The order of the low levels of Li₂He⁶⁺ (isosceles triangle with apex angle 90°, R = 1 bohr)

Two electrons move in the continuum around fixed nuclei: Li(1) and He are each a distance R from Li(2), at an angle of 90°, where R = 1. In atomic units Ĥ = h₁ + h₂ + 1/r₁₂, with h = −∇²/2 − 3/r_Li(1) − 3/r_Li(2) − 2/r_He. Energies omit the nuclear repulsion, 6/1 + 9/1 + 6/1.414 ≈ 19.243. The point group is Cs, with Li(1) at (0.67, 0, 0), Li(2) at (−0.26, −0.37, 0) and He at (−0.63, 0.56, 0). Levels are numbered 1¹A′, 2¹A′, … in each sector. How much of their order can be proved?

Bounds are rounded outwards (lower ones down, upper ones up). Gaps come from the printed numbers.

The states of h below −2.51 are counted by the eigenvalues above 1 of its Birman–Schwinger kernel. Expanding that in 1518 Sturmians, with a bound on the rest, shows that eigenvalue number 14 is at most 0.962, so there are only 13: 9×a′ + 4×a″. Gaussian orbitals |i⟩ approximate those, and 8×a′ + 3×a″ more allow for correlation. Bounds on their residuals prove h ≥ Σ eᵢ|i⟩⟨i| − 2.51(1 − P), where P projects on all 24. These are the main ones used below, with their radius about the centre of charge, their mean inverse distance from each kind of centre (which shows where they sit) and their e:

orbital | √⟨r²⟩ | ⟨1/r_Li(1)⟩ | ⟨1/r_Li(2)⟩ | ⟨1/r_He⟩ | e
1a′ | 0.663 | 1.71 | 2.37 | 1.02 | −10.059
2a′ | 0.830 | 2.48 | 1.72 | 0.90 | −8.019
3a′ | 0.983 | 0.82 | 1.33 | 2.08 | −6.407
1a″ | 1.10 | 0.97 | 1.08 | 0.84 | −5.023
4a′ | 1.4 | 0.90 | 1.01 | 0.86 | −4.307

Without repulsion a configuration has its bare energy, the sum of its e. A state with an electron outside P is only known to lie above −10.059 − 2.51 = −12.569, a ceiling on every bound from these orbitals. Bazley's projection restores part of the repulsion: by Cauchy–Schwarz, 1/r₁₂ is at least the operator that is (Q r₁₂ Q)⁻¹ on a set Q of configurations and 0 elsewhere, so that replacement lowers every level. Here Q holds all 576 products, and the true Ĥ in the same space gives upper bounds (14 s). Each gap is relative to the level's distance below the one-electron ion at −10.056.

level | leading configuration (uncertified) | its bare energy | lower | upper | gap
1¹A′ | (1a′)² 97% | −10.059 − 10.059 = −20.118 | −18.699 | −18.616 | 0.97%
1³A′ | 1a′ 2a′ over 99% | −10.059 − 8.019 = −18.078 | −17.138 | −17.115 | 0.33%
2¹A′ | 1a′ 2a′ 94% | −10.059 − 8.019 = −18.078 | −16.490 | −16.351 | 2.2%
2³A′ | 1a′ 3a′ 99% | −10.059 − 6.407 = −16.466 | −15.580 | −15.560 | 0.36%
3¹A′ | 1a′ 3a′ 94% | −10.059 − 6.407 = −16.466 | −15.352 | −15.279 | 1.4%
4¹A′ | (2a′)² 93% | −8.019 − 8.019 = −16.038 | −14.700 | −14.568 | 2.9%
1³A″ | 1a′ 1a″ 99% | −10.059 − 5.023 = −15.082 | −14.200 | −14.179 | 0.51%
1¹A″ | 1a′ 1a″ 97% | −10.059 − 5.023 = −15.082 | −14.058 | −14.006 | 1.3%
3³A′ | 2a′ 3a′ 70% | −8.019 − 6.407 = −14.426 | −13.613 | −13.591 | 0.62%
4³A′ | 1a′ 4a′ 69% | −10.059 − 4.307 = −14.366 | −13.575 | −13.548 | 0.77%
5¹A′ | 2a′ 3a′ 58% | −8.019 − 6.407 = −14.426 | −13.561 | −13.519 | 1.2%

The same calculation puts every other level at −13.431 or above, so exactly 6·1 + 5·3 = 21 states lie lower, counting each level's spin and spatial degeneracy. The proved order is 1¹A′ < 1³A′ < 2¹A′ < 2³A′ < 3¹A′ < 4¹A′ < 1³A″ < 1¹A″ < 3³A′ < {4³A′, 5¹A′}, with overlapping enclosures in braces.

Separate Temple–Lehmann bounds with correlated Gaussians narrow 1¹A′ to [−18.621922, −18.621680], 1³A′ to [−17.117183, −17.116871], 2¹A′ to [−16.3659, −16.3618], 3¹A′ to [−15.297, −15.286], 4¹A′ to [−14.594, −14.579] and 1³A″ to [−14.18277, −14.18139].

Where one configuration makes up at least half of both a triplet and a singlet of the same symmetry, the best of these enclosures test Hund's rule. The means are those of the pure configuration in each spin:

configuration | levels | ⟨r₁₂⟩ | ⟨1/r₁₂⟩ | singlet − triplet | lower level
1a′ 2a′ | 1³A′, 2¹A′ | 1.16, 0.734 | 0.971, 1.87 | [0.750971, 0.755383] | triplet
1a′ 3a′ | 2³A′, 3¹A′ | 1.24, 1.07 | 0.919, 1.24 | [0.263, 0.294] | triplet
1a′ 1a″ | 1³A″, 1¹A″ | 1.25, 1.11 | 0.928, 1.15 | [0.12339, 0.17677] | triplet
2a′ 3a′ | 3³A′, 5¹A′ | 1.34, 1.28 | 0.856, 1.01 | [0.030, 0.094] | triplet